A sum of squares for two coupled anharmonic coordinates

(a) A particle in two dimensions has H = −∇² + V with V = x⁴/4 + 2x²y² + y⁴/2 + y²/2 (ħ²/2m = 1). E₀ is its lowest energy. Enclose E₀ between a sum of squares and a Gaussian.
(b) As in (a), with V = x⁴ + 2x²y² + y⁴/2 + y²/2.
(c) As in (a), with V = 2x⁴ + 2x²y² + y⁴/2 + y²/2.

Bounds are rounded outwards (lower ones down, upper ones up). Gaps and percentages come from the rounded numbers as printed.

(a) For any real vector field W, H = ΣAᵢ†Aᵢ + U with Aᵢ = ∂ᵢ + Wᵢ and U = V + div W − |W|². So E₀ ≥ min U.

W = (2x/3, 2y/3) has div W = 4/3 and |W|² = 4x²/9 + 4y²/9, so
  U = x⁴/4 + 2x²y² + y⁴/2 − 4x²/9 + y²/18 + 4/3
    = (1/4)(x² − 8/9)² + (1/2)(y² + 1/18)² + 2x²y² + 245/216
and E₀ ≥ 245/216 > 1.134.

W = (4x/5, 6y/5) has div W = 2 and |W|² = 16x²/25 + 36y²/25, so
  U = x⁴/4 + 2x²y² + y⁴/2 − 16x²/25 − 47y²/50 + 2
    = (1/4)(x² + 4y²/3 − 32/25)² + (1/18)(y² − 39/50)² + 4x²y²/3 + 7783/5000
and E₀ ≥ 7783/5000 > 1.556.

Upper bound. Let ψ² be Gaussian with variances (α, β) and mean 0, so that its kinetic energy is 1/(4α) + 1/(4β). Here ⟨V⟩ = 3α²/4 + 2αβ + 3β²/2 + β/2. With α = 1/2 and β = 1/3, E₀ ≤ (1/2 + 3/4) + (3/16 + 1/3 + 1/6 + 1/6) = 101/48 < 2.105.

So 1.556 ≤ E₀ ≤ 2.105, a gap of 27% of the zero-point energy. Numerically (uncertified) E₀ ≈ 2.0591. On the same scale the lower bounds 1.134 and 1.556 miss it by 45% and 24%, and the upper by 2.2%.

(b) W = (5x/4, 5y/4) has div W = 5/2 and |W|² = 25x²/16 + 25y²/16, so
  U = x⁴ + 2x²y² + y⁴/2 − 25x²/16 − 17y²/16 + 5/2
    = (x² + 5y²/8 − 25/32)² + (7/64)(y² − 11/28)² + 3x²y²/4 + 839/448
and E₀ ≥ 839/448 > 1.87.

Upper bound. Here ⟨V⟩ = 3α² + 2αβ + 3β²/2 + β/2. With α = 1/3 and β = 1/3, E₀ ≤ (3/4 + 3/4) + (1/3 + 2/9 + 1/6 + 1/6) = 43/18 < 2.39.

So 1.87 ≤ E₀ ≤ 2.39, a gap of 22% of the zero-point energy. Numerically (uncertified) E₀ ≈ 2.355. On the same scale the lower bound misses it by 21%, and the upper by 1.5%.

(c) W = (5x/4, 5y/4) has div W = 5/2 and |W|² = 25x²/16 + 25y²/16, so
  U = 2x⁴ + 2x²y² + y⁴/2 − 25x²/16 − 17y²/16 + 5/2
    = 2(x² + 3y²/8 − 25/64)² + (7/32)(y² − 61/56)² + x²y²/2 + 867/448
and E₀ ≥ 867/448 > 1.935.

W = (3x/2, 5y/4) has div W = 11/4 and |W|² = 9x²/4 + 25y²/16, so
  U = 2x⁴ + 2x²y² + y⁴/2 − 9x²/4 − 17y²/16 + 11/4
    = 2(x² + 7y²/16 − 9/16)² + (15/128)(y² − 1/3)² + x²y²/4 + 101/48
and E₀ ≥ 101/48 > 2.104.

Upper bound. Here ⟨V⟩ = 6α² + 2αβ + 3β²/2 + β/2. With α = 1/4 and β = 1/3, E₀ ≤ (1 + 3/4) + (3/8 + 1/6 + 1/6 + 1/6) = 21/8 = 2.625.

So 2.104 ≤ E₀ ≤ 2.625, a gap of 20% of the zero-point energy. Numerically (uncertified) E₀ ≈ 2.5893. On the same scale the lower bounds 1.935 and 2.104 miss it by 25% and 19%, and the upper by 1.4%.